Bounds from concavity in the extended Hubbard model of poly(2,5-furylene ethynylene)

An infinite chain of C6H2O units is modelled by one π orbital on each of the sites A, B, C, D, F, G (carbon); E (two-coordinate oxygen). Each cell's bonds, with the far end's cell offset in brackets, are of five types:
  α: F–G, with t = 3
  β: A–B, C–D, with t = 2.6
  γ: B–C, with t = 2.2
  δ: D–F, G–A(1), with t = 2.2
  ζ: A–E, D–E, with t = 1.8
Coordination numbers are 3 for A and D, and 2 for B, C, E, F and G.

  H = Σ_bonds [−t T_ij + V q_i q_j] + Σ_sites [(U/2) q_i² + ε q_i],

with T_ij = Σ_σ (c†_iσ c_jσ + h.c.) and q_i = n_i − Z_i. Here V = 4 and U = 10; ε = 0, Z = 1 on A, B, C, D, F and G; ε = −2, Z = 2 on E. Energies are in eV. There are n = 8/7 electrons per site, or 8 per cell, and e is the ground-state energy per site. What do energy bounds at other values of V prove about w = ⟨∂H/∂V⟩ per site, in any ground state at V = 4?

Bounds on e and w are rounded outwards (lower ones down, upper ones up). Gaps come from the printed numbers.

Here w = (1/7)⟨q_i q_j on α bonds⟩ + (2/7)⟨q_i q_j on β bonds⟩ + (1/7)⟨q_i q_j on γ bonds⟩ + (2/7)⟨q_i q_j on δ bonds⟩ + (2/7)⟨q_i q_j on ζ bonds⟩, averaged over equivalent terms. The ground state at V = 4 is a trial state at any other V, so e(V) ≤ e(4) + (V − 4)w. A lower bound at a larger V therefore limits w from below, and one at a smaller V from above.

Lower bounds come from Anderson's argument. In a symmetry-averaged state equivalent terms have equal means, so one cell of H − μ Σ q_i has the same mean as any cluster operator h with the same total coefficient for each type of term. That mean is at least the lowest level of h over all particle numbers, or the sum of these if several clusters share h. The equivalent sites are A ~ D, B ~ C and F ~ G. The coefficients are optimized on the sites C0 D0 F0 G0 (I) and A0 B0 C0 E0 (II), and then on A0 B0 C0 D0 E0 F0 G0, there with T_ij and S_i·S_j allowed on further pairs (S_i the spin at i), in 3 s a point. Sites are named by position, so B1 is site B of cell 1. Upper bounds are from matrix-product states of bond dimension up to 56. The gap between the two is given relative to the energy that the upper bound gains over uncorrelated sites, filled at random so as to minimize just the on-site terms. These have energy 0.

At V = 4, with sites numbered from 1 as listed, the coefficients on four sites, at μ = 1.84, round to
  h on I = −3 T_34 − 1.91 T_12 − 4.4 T_23 + 6.18 q_2² + 1.38 q_1² + 8.72 q_3² + 1.28 q_4² + 4 q_3 q_4 + 2.27 q_1 q_2 + 8 q_2 q_3 − 2.93 q_2 − 1.57 q_1 − 2.45 q_3 − 1.23 q_4.
  h on II = −3.29 T_12 − 2.2 T_23 − 3.6 T_14 + 3.82 q_1² + 8.83 q_2² − 0.21 q_3² + 5 q_4² + 5.73 q_1 q_2 + 4 q_2 q_3 + 8 q_1 q_4 − 3.84 q_4 − 0.75 q_1 − 1.53 q_2 − 0.58 q_3.
With 0, 1, 2, … electrons the lowest levels are about 40.01, 13.58, −1.76, −5.98, −8.992, −8.992, −7.81, 2.32, 23.65 on I; 68.71, 38.01, 14.55, −0.45, −6.901, −6.901, −6.900, 0.77, 19.31 on II. The proved minima give e ≥ [−8.9921 − 6.9014]/7 ≥ −2.271.

At V = 8, the coefficients on four sites, at μ = 7.11, round to
  h on I = −3 T_34 − 1.71 T_12 − 4.4 T_23 + 6.4 q_2² + 1.07 q_1² + 7.21 q_3² + 2.79 q_4² + 8 q_3 q_4 + 4.93 q_1 q_2 + 16 q_2 q_3 − 10.28 q_2 − 2.98 q_1 − 11.03 q_3 − 3.19 q_4.
  h on II = −3.49 T_12 − 2.2 T_23 − 3.6 T_14 + 3.6 q_1² + 7.93 q_2² + q_3² + 5 q_4² + 11.07 q_1 q_2 + 8 q_2 q_3 + 16 q_1 q_4 − 9.11 q_4 − 3.94 q_1 − 8.17 q_2 − 3.07 q_3.
The levels are about 73.88, 28.75, −1.71, −10.22, −16.259, −16.263, −14.78, −4.79, 18.92 on I; 117.00, 64.62, 20.44, 4.56, −11.722, −11.722, −11.724, −4.08, 16.42 on II. The proved minima give e ≥ [−16.2633 − 11.7238]/7 ≥ −3.999. A separate certificate, not shown, has less rounded coefficients, and its own minima over all particle numbers give −3.998.

The table's other lower bounds, including all those on 7 sites, come from separate certificates that are not shown. Unless stated otherwise, what follows uses the better lower bound in each row.
V | lower bound, 4 sites | lower bound, 7 sites | upper bound | gap
0 | −1.635 | −1.422 | – | –
1 | −1.755 | −1.516 | – | –
2 | −1.894 | −1.624 | −1.547 | 5.0%
3 | −2.062 | −1.751 | – | –
4 | −2.271 | −1.907 | −1.803 | 5.8%
6 | −2.919 | −2.411 | – | –
8 | −3.998 | −3.462 | −3.403 | 1.7%
12 | −6.843 | −6.482 | – | –
16 | −10.017 | −9.767 | – | –

The chords from V = 4 are:
  to 0: w ≤ (−1.803 + 1.422)/4 ≤ −0.095
  to 1: w ≤ (−1.803 + 1.516)/3 ≤ −0.095
  to 2: w ≤ (−1.803 + 1.624)/2 ≤ −0.089
  to 3: w ≤ (−1.803 + 1.751) ≤ −0.052
  to 6: w ≥ (−2.411 + 1.803)/2 ≥ −0.304
  to 8: w ≥ (−3.462 + 1.803)/4 ≥ −0.415
  to 12: w ≥ (−6.482 + 1.803)/8 ≥ −0.585
  to 16: w ≥ (−9.767 + 1.803)/12 ≥ −0.664
So −0.304 ≤ w ≤ −0.095, from V = 6 and 1. The trial state has −0.156 (uncertified). With four sites the range is −0.549 to −0.042. The short chord to 3 is not the best, and over so small a step the gap 0.104 amounts to 0.10 in w.

At V = 2 the best chords go to 4 and 0: w ≥ (−1.907 + 1.547)/2 ≥ −0.180 and w ≤ (−1.547 + 1.422)/2 ≤ −0.062, against −0.107 in the trial state.
At V = 8 the best chords go to 12 and 6: w ≥ (−6.482 + 3.403)/4 ≥ −0.770 and w ≤ (−3.403 + 2.411)/2 ≤ −0.496, against −0.696 in the trial state.
Thus w falls by at least 0.316 from V = 2 to 8. Concavity also fills in the table: e(5) is at least the average of −1.907 and −2.411, so at least −2.159, and at most −1.803 + 1 × (−0.095) ≤ −1.898 eV.